Relaxation rate of a birth–death process with saturable gain

A count n = 0, 1, 2, … rises by one at rate b(n) = 16(n + 1)/(n + 4) (saturable gain) and falls by one at rate d(n) = 0.5n + 0.05n(n − 1)(n − 2) (decay + three-body loss). Bound the generator's gap Δ, with no cut-off on n.

Bounds are rounded outwards (lower ones down, upper ones up), and the constant B in Hardy's inequality is rounded up. Percentages come from the printed bounds.

For any observable f, the differences f(n+1) − f(n) decay under a tridiagonal matrix whose row n is −d(n), a(n) = b(n) + d(n+1), −b(n+1). Constants drop out, so its lowest level is Δ. A positive trial vector with successive ratios v(n) gives Chen's Barta-type bound Δ ≥ inf κ(n), κ = a(n) − d(n)/v(n−1) − b(n+1)v(n).
With v = 1, κ = (3n⁴ + 24n³ + 43n² + 30n − 760)/[20(n + 4)(n + 5)], and runs −1.9, −1.1, −12/35, 19/35, 49/30, 89/30, …. Its least value is at n = 0, and gives no bound.

From π(n+1)/π(n) = b(n)/d(n+1), the equilibrium π runs 0.00018, 0.0014, 0.0091, 0.040, 0.116, 0.210, 0.249, 0.199, 0.112, 0.045, 0.014, 0.0031, …, with median 6. Hardy's inequality gives Δ ≥ 1/(4B), where B is the largest product of a tail's probability and the resistance Σ1/(πb) between it and the median. From the unrounded π, the largest on each side are 0.000178 × 1532 for n ≤ 0 and 0.174 × 0.789 for n ≥ 8. So Δ ≥ 1/(4 × 0.273) ≥ 0.915.

To force κ ≥ x, take p(n) = b(n+1)v(n) from the pivots p(n) = a(n) − x − b(n)d(n)/p(n−1):
n | b | d | a | p at x = 2.92, rounded down | at 2.93, up
0 | 4 | 0 | 4.5 | 1.58 | 1.57
1 | 6.4 | 0.5 | 7.4 | 2.454 | 2.432
2 | 8 | 1 | 9.8 | 3.62 | 3.581
3 | 64/7 | 1.8 | 432/35 | 4.876 | 4.818
4 | 10 | 3.2 | 15.5 | 6.017 | 5.929
5 | 32/3 | 5.5 | 59/3 | 6.996 | 6.842
6 | 11.2 | 9 | 25.2 | 7.871 | 7.538
7 | 128/11 | 14 | 1784/55 | 8.818 | 7.895
8 | 12 | 20.8 | 41.7 | 10.47 | 7.156
9 | 160/13 | 29.7 | 693/13 | 15.47 | −0.7037
10 | 88/7 | 41 | 473/7 | – | –
As p(9) ≥ b(10), continue with v = 1. Then κ(10 + j) − 2.92 ≥ (15j⁴ + 720j³ + 12523j² + 91982j + 227880)/[100(j + 14)(j + 15)] ≥ 0, so Δ ≥ 2.92. The pivot −0.7037 shows that a finite block has a level at or below 2.93, so Δ ≤ 2.93.

The same two tests, with x optimized:
pivots kept | tail v | Δ ≥ | Δ ≤ | width over the best upper bound | seconds
2 | 1 | none | 3.65 | – | 0.1
4 | 1 | 0.334 | 3.23 | 99% | 0.1
6 | 1 | 2.05 | 3.08 | 35% | 0.1
7 | 1 | 2.65 | 3.015 | 12% | 0.1
9 | 1 | 2.913 | 2.942 | 0.99% | 0.1
11 | 1 | 2.92485 | 2.92603 | 0.040% | 0.1
13 | 1 | 2.92518 | 2.92521 | 0.0010% | 0.1

So 2.92518 ≤ Δ ≤ 2.92521, a width of 0.0010% of the upper bound. Hardy reaches 31% of that bound. The test function n has ⟨b⟩/Var n ≈ 11.08/2.595, about 1.46 times that bound (uncertified).